Ising model on the rectangular lattice: how to share the energy among clusters

The infinite rectangular lattice consists of the integer points (x, y), with metric R² = x² + 2y². Each site has a spin σ = ±1, and H = Σ J σᵢσⱼ − Σ h σᵢ, counting each pair once, with couplings labelled by symmetry class.

class | R² | example | pairs per site
1 | 1 | (0,0) to (1,0) | 1
2 | 2 | (0,0) to (0,1) | 1
4 | 4 | (0,0) to (2,0) | 1

Bound the ground-state energy per site, E₀, for (J₁, J₂, J₄, h) = (5, 1, 1, 7), (8, −2, 3, 5) and (4, −3, 1, 1).

With spatial averages M = ⟨σ⟩ and C = ⟨σᵢσⱼ⟩, the energy per site is E = J₁C₁ + J₂C₂ + J₄C₄ − hM. If a cluster's energy ε averages to E over its symmetry images, then E₀ ≥ min ε. Equal shares divide each coefficient by the number of such terms in the cluster. Optimized shares, from a linear program, move weight between terms that are congruent under the lattice's symmetries. Consistent marginals also allow differences of congruent products that are not in H, which average to zero too. Every bound is checked exactly on all states. The clusters need not be nested, and a site's letter also stands for its value.

sites | cluster | terms in M, C₁, C₂, C₄ | states up to symmetry
5 | a (0,−1), b (−1,0), c (0,0), d (1,0), e (0,1) | 5, 2, 2, 1 | 18
6 | a (0,0), b (1,0), c (2,0), d (0,1), e (1,1), f (2,1) | 6, 4, 3, 2 | 24
8 | a (−1,0), b (0,0), c (1,0), d (2,0), e (−1,1), f (0,1), g (1,1), k (2,1) | 8, 6, 4, 4 | 76
10 | a (−1,0), b (0,0), c (1,0), d (2,0), e (3,0), f (−1,1), g (0,1), k (1,1), l (2,1), m (3,1) | 10, 8, 5, 6 | 288
12 | a (−2,0), b (−1,0), c (0,0), d (1,0), e (2,0), f (3,0), g (−2,1), k (−1,1), l (0,1), m (1,1), o (2,1), p (3,1) | 12, 10, 6, 8 | 1072

The 5-site cluster can be checked by hand. The table below lists its states up to symmetry, with their sums of the terms in M, C₁, C₂, C₄, and their energies.
For (5, 1, 1, 7), equal shares for (M, C₁, C₂, C₄) are (−7/5, 5/2, 1/2, 1), which gives ε₁ ≥ −46/5. Adding (21/20)(a + e) − (21/10)c, which averages to 0, gives ε₁′ ≥ −5.
For (8, −2, 3, 5), equal shares are (−1, 4, −1, 3), which gives ε₂ ≥ −8. Adding (1/3)(a + e) − (1/3)(b + d), which averages to 0, gives ε₂′ ≥ −22/3.
For (4, −3, 1, 1), equal shares are (−1/5, 2, −3/2, 1), which gives ε₃ ≥ −31/5. Adding (1/20)(a + e) − (1/20)(b + d), which averages to 0, gives ε₃′ ≥ −6.

abcde | sums of its terms | 10ε₁ | 10ε₁′ | ε₂ | 3ε₂′ | 10ε₃ | 10ε₃′
+++++ | 5, 2, 2, 1 | 0 | 0 | 4 | 12 | 10 | 10
++++− | 3, 2, 0, 1 | 18 | −3 | 8 | 22 | 44 | 43
+++−+ | 3, 0, 2, −1 | −42 | −42 | −8 | −22 | −46 | −45
+++−− | 1, 0, 0, −1 | −24 | −45 | −4 | −12 | −12 | −12
++−++ | 3, −2, −2, 1 | −92 | −50 | −6 | −18 | −6 | −6
++−+− | 1, −2, 0, 1 | −54 | −33 | −6 | −20 | −32 | −33
++−−+ | 1, 0, −2, −1 | −34 | 8 | −2 | −4 | 18 | 19
++−−− | −1, 0, 0, −1 | 4 | 25 | −2 | −6 | −8 | −8
+−+−+ | 1, −2, 2, 1 | −44 | −44 | −8 | −20 | −62 | −60
+−+−− | −1, −2, 0, 1 | −26 | −47 | −4 | −10 | −28 | −27
+−−−+ | −1, 2, −2, 1 | 64 | 106 | 14 | 46 | 82 | 84
+−−−− | −3, 2, 0, 1 | 102 | 123 | 14 | 44 | 56 | 57
−+++− | 1, 2, −2, 1 | 36 | −6 | 12 | 32 | 78 | 76
−++−− | −1, 0, −2, −1 | −6 | −48 | 0 | −2 | 22 | 21
−+−+− | −1, −2, 2, 1 | −16 | −16 | −6 | −22 | −58 | −60
−+−−− | −3, 0, 2, −1 | 42 | 42 | −2 | −8 | −34 | −35
−−+−− | −3, −2, −2, 1 | −8 | −50 | 0 | 0 | 6 | 6
−−−−− | −5, 2, 2, 1 | 140 | 140 | 14 | 42 | 30 | 30

For (5, 1, 1, 7), take σ = −1 only where x + y ≡ 0 mod 2 (2-site cell). Its moments (M, C₁, C₂, C₄) are (0, −1, −1, 1), so E₀ ≤ −5. The table gives a lowest state of each cluster under equal shares, and its lower bounds. Gaps, in brackets, are relative to the ordering energy (a uniformly random configuration’s energy minus this one’s), 5. Consistent marginals gain nothing over optimized shares on these clusters.

sites | lowest state | equal | optimized
5 | ++−++ | −46/5 (84%) | −5
6 | +−++−+ | −16/3 (6.7%) | −5
8 | ++−++−++ | −31/6 (3.3%) | −5
10 | ++−+++−+−+ | −31/6 (3.3%) | −5
12 | ++−+−++−+−++ | −31/6 (3.3%) | −5

So E₀ = −5. On 5 sites equal shares pick ++−++, which, averaged over the cluster's symmetries, gives ⟨c⟩ = −1 but ⟨a⟩ = 1, although these are congruent.

For (8, −2, 3, 5), take σ = −1 only where x ≡ 0 mod 3 (3-site cell). Its moments are (1/3, −1/3, 1, −1/3), so E₀ ≤ −22/3. Gaps, in brackets, are relative to the ordering energy, 22/3. Consistent marginals gain nothing over optimized shares on these clusters.

sites | lowest state | equal | optimized
5 | +++−+ | −8 (9.1%) | −22/3
6 | +−++−+ | −26/3 (18%) | −22/3
8 | +−−++−−+ | −23/3 (4.5%) | −22/3
10 | +−++−+−++− | −8 (9.1%) | −22/3
12 | +−++−++−++−+ | −127/15 (15%) | −22/3

So E₀ = −22/3. On 5 sites equal shares pick +++−+, which gives ⟨b⟩ = 0 but ⟨a⟩ = 1.

For (4, −3, 1, 1), take σ = −1 only where x ≡ 0 mod 2 (2-site cell). Its moments are (0, −1, 1, 1), so E₀ ≤ −6. Gaps, in brackets, are relative to the ordering energy, 6. Consistent marginals gain nothing over optimized shares on these clusters. An entry “same” repeats the bound to its left.

sites | lowest state | equal | optimized
5 | +−+−+ | −31/5 (3.3%) | −6
6 | +−++−+ | −19/3 (5.6%) | −6
8 | +−+−+−+− | −6 | same
10 | +−+−++−+−+ | −31/5 (3.3%) | −6
12 | +−+−+−+−+−+− | −6 | same

So E₀ = −6.

The linear programs for the two largest clusters took 0.1 s on 10 sites and 1 s on 12 sites.